⁹⁷Cd in the p3/2–f5/2–p1/2–g9/2 shell model with a Gaussian force, spin 5/2

⁹⁷Cd is modelled as 20 protons and 21 neutrons outside an inert ⁵⁶Ni core, in the finite basis of the orbits 1p3/2, 0f5/2, 1p1/2 and 0g9/2 at ε = 0, 0.8, 1.1 and 3.5 MeV. They interact only through the force v exp(−r₁₂²/(0.8 b)²), for oscillator orbitals of length b, with v = −48, −32, 16 and 80 MeV in triplet-even, singlet-even, triplet-odd and singlet-odd states. Bound E, the lowest of the 80 levels with spin I = 5/2 and either parity.

Bounds are rounded outwards (lower ones down, upper ones up). Gaps come from the printed numbers, and each set of other percentages is rounded to sum to 100%, counting any unlisted rest.

Some diagonal elements of the interaction V, in MeV:
p1/2–p1/2, J = 0, 1: −0.43, −1.01
p1/2–g9/2, J = 4, 5: −0.97, −0.35 (T = 0) and 0.19, −0.25 (T = 1)
g9/2–g9/2, J = 0…9: −1.01, 0.66, −0.24, 0.02, −0.09, −0.19, −0.03, −0.50, 0.01, −1.62
Between J = 0 pairs in p3/2, f5/2, p1/2, g9/2, V ≈ [−1.16, −0.50, −1.03, −0.56; −0.50, −0.78, −0.29, −1.40; −1.03, −0.29, −0.43, −0.47; −0.56, −1.40, −0.47, −1.01].

Average over all determinants of protons (p3/2)⁴ (f5/2)⁶ (p1/2)² (g9/2)⁸, neutrons (p3/2)⁴ (f5/2)⁶ (p1/2)² (g9/2)⁹. Pair counts times means of the unrounded V, isospin 0 then 1, are 10·(−1.266) + 18·(−0.336) for p3/2–p3/2, 24·(−0.696) + 72·(−0.036) for p3/2–f5/2, 8·(−1.656) + 24·(−0.289) for p3/2–p1/2, 34·(−0.611) + 102·(−0.043) for p3/2–g9/2, 21·(−0.890) + 45·(−0.121) for f5/2–f5/2, 12·(−0.676) + 36·(−0.026) for f5/2–p1/2, 51·(−0.906) + 153·(−0.106) for f5/2–g9/2, 3·(−1.006) + 3·(−0.431) for p1/2–p1/2, 17·(−0.627) + 51·(−0.051) for p1/2–g9/2 and 39.6·(−0.696) + 96.4·(−0.070) for g9/2–g9/2. With Σε = 73.5, this centroid, taken without regard to spin, is −157.34.

H is the sum over 820 pairs of V + (ε₁ + ε₂)/40, whose lowest eigenvalues, with their (J, T), are at least −3.477 (1⁺, 0), −2.968 (0⁺, 1), −2.640 (1⁺, 0), −2.200 (2⁻, 0), −2.099 (3⁺, 0), −1.826 (4⁻, 0), −1.825 (2⁺, 0) and −1.701 (3⁺, 0). So E ≥ 820·(−3.477) ≥ −2851.14. By Sasaki's bound one pair state holds at most (41 − 1)/2 = 20 pairs, so filling the multiplets gives E ≥ 60·(−3.477) + 60·(−2.968) + 60·(−2.640) + 100·(−2.200) + 140·(−2.099) + 180·(−1.826) + 100·(−1.825) + 120·(−1.701) ≥ −1774.26.

Minimizing ⟨H⟩ over two-body density matrices that obey necessary conditions gives a lower bound. Coupled to good angular momentum, the matrix has 133 entries, with ⟨I²⟩ = 35/4 (which fixes the spin only on average) and ⟨T²⟩ ≥ 3/4. D, Q and G require ⟨O†O⟩ ≥ 0 for O = aa, a†a† and a†a, and T1 and T2 require ⟨O†O + OO†⟩ ≥ 0 for a†a†a† and a†a†a, in blocks labelled by the rank, parity and isospin of O. Where a row's optimum clearly violates a block not yet imposed, one is named.
conditions | blocks, largest size | E ≥ | gap | violated eigenvalue | time
D | 26, 6 | −2052.20 | 53678% | G(1⁺, 0): −71 | 70 ms
DQ | 52, 6 | −161.12 | 107% | G(9⁺, 0): −0.051 | 0.1 s
DG | 58, 9 | −164.42 | 200% | Q(1⁺, 0): −0.21 | 0.2 s
DQG | 84, 9 | −160.25 | 82% | T2(11/2⁺, 1/2): −0.018 | 0.3 s
+T1 | 130, 34 | −160.25 | 82% | T2(11/2⁺, 1/2): −0.018 | 0.8 s
+T2 | 181, 102 | −160.03 | 76% | – | 11 s
From above, diagonalization in the better parity sector (221 states, 1 s) gives −157.35. So −160.03 ≤ E ≤ −157.35 MeV, with the lower bound from the +T2 row, whose own certificate isn't printed. Gaps to that upper bound are shares of 3.53 MeV, the depth of V's lowest eigenvalue.

In the trial state, the DQG certificate's squares make up its gap of 2.90 MeV (G 65%, Q 35%). Of its 32 G blocks, these matter most. Listed, from unrounded values, are the lowest eigenvalue at the DQ optimum, the MeV lost if the block is dropped, its squares' value in the trial state, and the main transitions in its leading square.
block | eigenvalue | loss | value | transitions
(1⁺, 0) | −0.01 | 0.052 | 0.03 | 80% f5/2→f5/2, 14% p3/2→p3/2
(7⁺, 0) | −0.05 | 0.029 | 0.61 | 100% g9/2→g9/2
(9⁺, 0) | −0.05 | 0.029 | 0.20 | 100% g9/2→g9/2
(5⁺, 0) | −0.05 | 0.019 | 0.55 | 97% g9/2→g9/2
(3⁻, 0) | −0.02 | 0.012 | 0.05 | 96% g9/2→p3/2
(3⁺, 0) | −0.03 | 0.0064 | 0.36 | 46% f5/2→f5/2, 27% g9/2→g9/2, 22% f5/2→p3/2
(5⁻, 0) | −0.02 | 0.0059 | 0.05 | 55% g9/2→p1/2, 33% g9/2→p3/2, 8% g9/2→f5/2
(7⁻, 0) | −0.02 | 0.0054 | 0.05 | 90% g9/2→f5/2, 10% f5/2→g9/2

The orbits' occupations (uncertified), and the number of pairs in the fullest J = 0 isotriplet:
optimum | p3/2 | f5/2 | p1/2 | g9/2 | pairs
DQ | 7.97 | 11.85 | 3.98 | 17.21 | 4.39
DQG | 7.98 | 11.85 | 3.98 | 17.19 | 3.78
+T1 | 7.98 | 11.85 | 3.98 | 17.19 | 3.78
+T2 | 7.98 | 11.86 | 3.98 | 17.18 | 3.65
diagonalization | 8.00 | 11.98 | 4.00 | 17.03 | 3.00

The lowest level of each of these spins, with the same H, has these two lower bounds and upper bound:
I | DQG | +T2 | E ≤
1/2 | −160.09 | −159.88 | −156.92
3/2 | −160.16 | −159.96 | −156.71
5/2 | −160.25 | −160.03 | −157.35
7/2 | −160.36 | −160.10 | −157.22
9/2 | −160.48 | −160.17 | −159.29
11/2 | −160.62 | −160.15 | −158.47
13/2 | −160.71 | −160.08 | −158.39
These figures can't order I = 1/2, 3/2, 5/2, 7/2, 11/2 or 13/2 against I = 9/2.